The hyperfine ground state of an organic radical with 37 nuclei

A spin 1/2, S₁, has H = Σ A S₁·I (model values, MHz) with 1 × ³¹P (I = 1/2, A = 60), 9 × ¹⁹F (I = 1/2, A = 6), 9 × ¹H (I = 1/2, A = 4), 9 × ¹H (I = 1/2, A = 2) and 9 × ²H (I = 1, A = −8). Bound the lowest energy E₀.

Bounds are rounded outwards (lower ones down, upper ones up), term by term in the sums for δ. Errors come from the printed bounds.

E₀ is at least the sum of the minima of H's parts, and for spins a ≤ b a dot product lies between −a(b+1) and ab. Nucleus by nucleus, E₀ ≥ −60×(1/2)×(1/2 + 1) − 9×6×(1/2)×(1/2 + 1) − 9×4×(1/2)×(1/2 + 1) − 9×2×(1/2)×(1/2 + 1) − 9×8×(1/2)×1 = −162.

Call the groups' total spins S₂ to S₆. A star of bonds has no sign problem, so by Perron–Frobenius the ground state has each at its largest size, K = 1/2 for S₂, 9×1/2 = 9/2 for S₃, 9×1/2 = 9/2 for S₄, 9×1/2 = 9/2 for S₅ and 9×1 = 9 for S₆. Lieb–Mattis gives its total spin, S = |1/2 + 9/2 + 9/2 + 9/2 − 9 − 1/2| = 9/2. The collinear state gives E₀ ≤ −(1/2)×(60×1/2 + 6×9/2 + 4×9/2 + 2×9/2 + 8×9) = −78, and group by group E₀ ≥ −60×(1/2)×(1/2 + 1) − 6×(1/2)×(9/2 + 1) − 4×(1/2)×(9/2 + 1) − 2×(1/2)×(9/2 + 1) − 8×(1/2)×9 = −114.

Slice the couplings into nested layers, each with one coupling to a sum of spins S(…):
  54 S₁·S₂ ≥ −54×(1/2)×(1/2 + 1) = −40.5
  2 S₁·S(2,3) ≥ −2×(1/2)×(5 + 1) = −6
  2 S₁·S(2,3,4) ≥ −2×(1/2)×(19/2 + 1) = −10.5
  2 S₁·S(2,3,4,5) ≥ −2×(1/2)×(14 + 1) = −15
  −8 S₁·S₆ ≥ −8×(1/2)×9 = −36
So E₀ ≥ −108.

The negative couplings give at least −36, and the positive ones can be treated better. For spin 1/2 and A > 0 the ground state has every group up and the central spin down, mixed with single flip-flops. Its energy is −ΣAK/2 − δ, where the secular equation reads δ = Σ A²K/(2ΣAK + 2δ − A). Here 2ΣAK = 168 and A²K = 60²×1/2 = 1800, 6²×9/2 = 162, 4²×9/2 = 72, 2²×9/2 = 18. The right side falls with δ, so upper and lower bounds alternate, starting from half the largest A:
  δ ≤ 30 gives δ ≥ 1800/168 + 162/222 + 72/224 + 18/226 ≥ 10.71 + 0.72 + 0.32 + 0.07 = 11.82
  δ ≥ 11.82 gives δ ≤ 1800/131.64 + 162/185.64 + 72/187.64 + 18/189.64 ≤ 13.68 + 0.88 + 0.39 + 0.1 = 15.05
  δ ≤ 15.05 gives δ ≥ 1800/138.1 + 162/192.1 + 72/194.1 + 18/196.1 ≥ 13.034 + 0.843 + 0.37 + 0.091 = 14.338
  δ ≥ 14.338 gives δ ≤ 1800/136.676 + 162/190.676 + 72/192.676 + 18/194.676 ≤ 13.17 + 0.85 + 0.374 + 0.093 = 14.487
So E₀ ≥ −36 − (168/4 + 14.487) = −92.487.

From above, couple spins of sizes a and b to c (a ⊗ b → c), step by step. In a coupled state Sᵢ acts as gᵢS(X) (projection theorem), with g = 1 at first. Joining X to Y adds the energy G times the product S(X)·S(Y), where G = Σ A gᵢgⱼ over the bonds between them:
  Align S(3,4,5) to 27/2: g = 1/3.
  S(3,4,5) with S₆, 27/2 ⊗ 9 → 9/2: product (24.75 − 195.75 − 90)/2 = −130.5, G = 0, energy 0; g scales by (195.75 − 130.5)/24.75 = 29/11 and −18/11.
  S₂ with S(3,4,5,6), 1/2 ⊗ 9/2 → 5: product (30 − 0.75 − 24.75)/2 = 2.25, G = 0, energy 0; g scales by (0.75 + 2.25)/30 = 1/10 and 9/10.
  S₁ with S(2…6), 1/2 ⊗ 5 → 9/2: product (24.75 − 0.75 − 30)/2 = −3, G = 60×(1/10) + 6×(87/110) + 4×(87/110) + 2×(87/110) − 8×(−81/55) = 300/11, energy −900/11.
So E₀ ≤ −900/11, with S = 9/2.

Diagonalizing 3329 states certifies −86.917 ≤ E₀ ≤ −86.916 MHz. Measured from the upper end, and relative to the 8.916 that it gains below the collinear state, the errors are 842% for nuclei, 304% for groups, 236% for layers, 62% for δ and 57% for the coupled state. At total Sᶻ = 9/2, ⟨Sᶻ⟩ ≈ −0.364 for S₁, 0.362 for S₂, 3.799 for S₃, 3.897 for S₄, 4.102 for S₅ and −7.296 for S₆.